Ground state of a quantum graph with one independent loop and seven Dirichlet ends

The wires are AB, AC, BD, CD, CE, EF, GH, AO, DO, FO, GO, IO of length 1; EG, FI, HK, IJ, BO, HO of length 2. On each, the Hamiltonian is −d²/dx². At an end marked O, ψ = 0. At the vertices A to K, ψ is continuous and its outgoing slopes add up to zero. Bound the lowest level λ₁.

Bounds are rounded outwards (lower ones down, upper ones up), and the tabulated energies are rounded up. Gaps come from the printed bounds.

The total length is 24, and cutting HK or IJ would isolate a part from O, so rearrangement onto an interval with one free end gives λ₁ ≥ π²/2304 ≥ 0.00428.

The torsion function w solves −w″ = 1. Its vertex values, named after the vertices, obey Σ(own − neighbour's)/ℓ = Σℓ/2, summed over a vertex's wires, of lengths ℓ:

6A − 2B − 2C = 3
−2A + 5B − 2D = 4
−2A + 6C − 2D − 2E = 3
−2B − 2C + 6D = 3
−2C + 5E − 2F − G = 4
−2E + 5F − I = 4
−E + 5G − 2H = 4
−2G + 4H − K = 5
−F + 4I − J = 5
−I + J = 2
−H + K = 2

So (A, B, C, D, E, F, G, H, I, J, K) = (712, 776, 973, 712, 1108, 825, 912, 1210, 877, 1393, 1726)/258.

wire | ℓ | w, with x from the first end | maximum | ∫w | ∫w²
AB | 1 | 356/129 + 193x/258 − x²/2 | 3.039 at x = 193/258 | 2.97 | 8.81
AC | 1 | 356/129 + 65x/43 − x²/2 | 3.771 at C | 144/43 | 11.30
BD | 1 | 388/129 + 65x/258 − x²/2 | 3.039 at x = 65/258 | 2.97 | 8.81
CD | 1 | 973/258 − 22x/43 − x²/2 | 3.771 at C | 144/43 | 11.30
CE | 1 | 973/258 + 44x/43 − x²/2 | 4.295 at E | 177/43 | 16.97
EF | 1 | 554/129 − 77x/129 − x²/2 | 4.295 at E | 3.83 | 14.77
EG | 2 | 554/129 + 80x/129 − x²/2 | 4.487 at x = 80/129 | 8.50 | 36.23
FI | 2 | 275/86 + 142x/129 − x²/2 | 3.804 at x = 142/129 | 7.26 | 26.43
GH | 1 | 152/43 + 427x/258 − x²/2 | 4.690 at H | 4.20 | 17.72
HK | 2 | 605/129 + 2x − x²/2 | 6.690 at K | 518/43 | 73.27
IJ | 2 | 877/258 + 2x − x²/2 | 5.399 at J | 407/43 | 45.51
AO | 1 | 356/129 − 583x/258 − x²/2 | 2.760 at A | 1.46 | 2.78
BO | 2 | 388/129 − 65x/129 − x²/2 | 3.008 at B | 158/43 | 8.30
DO | 1 | 356/129 − 583x/258 − x²/2 | 2.760 at D | 1.46 | 2.78
FO | 1 | 275/86 − 116x/43 − x²/2 | 3.198 at F | 1.68 | 3.68
GO | 1 | 152/43 − 261x/86 − x²/2 | 152/43 at G | 1.85 | 4.47
HO | 2 | 605/129 − 347x/258 − x²/2 | 4.690 at H | 5.36 | 18.06
IO | 1 | 877/258 − 374x/129 − x²/2 | 3.399 at I | 1.78 | 4.14

For a positive function, the least value of −w″/w is a lower bound (Barta), so λ₁ ≥ 1/max w ≥ 0.1494. As a trial state, w gives λ₁ ≤ ∫w/∫w² ≈ 79.32/315.3, at most 0.2516.

Grounding one more vertex (ψ = 0 there) gives a lowest level of at most λ₂. The new torsion function peaks at 6.547 for A, 191/29 for B, 6.336 for C, 6.547 for D, 65/11 for E, 6.382 for F, 5.241 for G, 5.309 for H, 6.607 for I, 6.655 for J and 5.359 for K. With G grounded it has A = 68/27, B = 76/27, C = 175/54, D = 68/27, E = 86/27, F = 49/18, H = 7/3, I = 175/54, J = 283/54, K = 13/3 and peaks at J, so Barta gives λ₂ ≥ 0.190.

With more digits, the energy of w is 79.318/315.32 ≈ 0.25155, and its variance is 24/315.32 − 0.25155² ≈ 0.0128. Temple's inequality needs λ₂ above that energy, so 0.19 is of no use with w. Each further step solves −v″ = w and replaces w by v. The table gives its energy and variance, and Temple's bound both with λ₂ ≥ 0.19 and with λ₂ ≥ 0.279, which an exact count of levels proves.

step | upper | variance | lower, with 0.19 | with 0.279 | smaller gap/upper | time so far
1 | 0.2516 | 0.0128 | no bound | no bound | – | <1 ms
2 | 0.2360 | 0.001291 | no bound | 0.2059 | 13% | 2 ms
3 | 0.2303 | 0.000514 | no bound | 0.2197 | 4.6% | 4 ms
4 | 0.22772 | 0.00024 | no bound | 0.2230 | 2.1% | 7 ms

With the bound on λ₂ at 1.23 times the last energy, this converges slowly. On a wire of length ℓ, a solution of energy k² is fixed by its end values, which allows an exact count. The number of levels below k² is Σ⌊kℓ/π⌋ plus the number of negative Gaussian pivots of the vertex matrix with diagonal Σ cot kℓ and off-diagonals −1/sin kℓ.

Here every kℓ is below π, so only the pivots count.

k | pivots, A to K | count
0.4738 | 5.85, 3.80, 4.85, 3.12, 3.17, 3.10, 3.91, 2.16, 2.85, 0.187, 8.2×10⁻⁵ | 0
0.4739 | 5.85, 3.80, 4.85, 3.12, 3.16, 3.10, 3.90, 2.16, 2.85, 0.187, −0.00042 | 1

The count alone gives 0.224486 ≤ λ₁ ≤ 0.224582.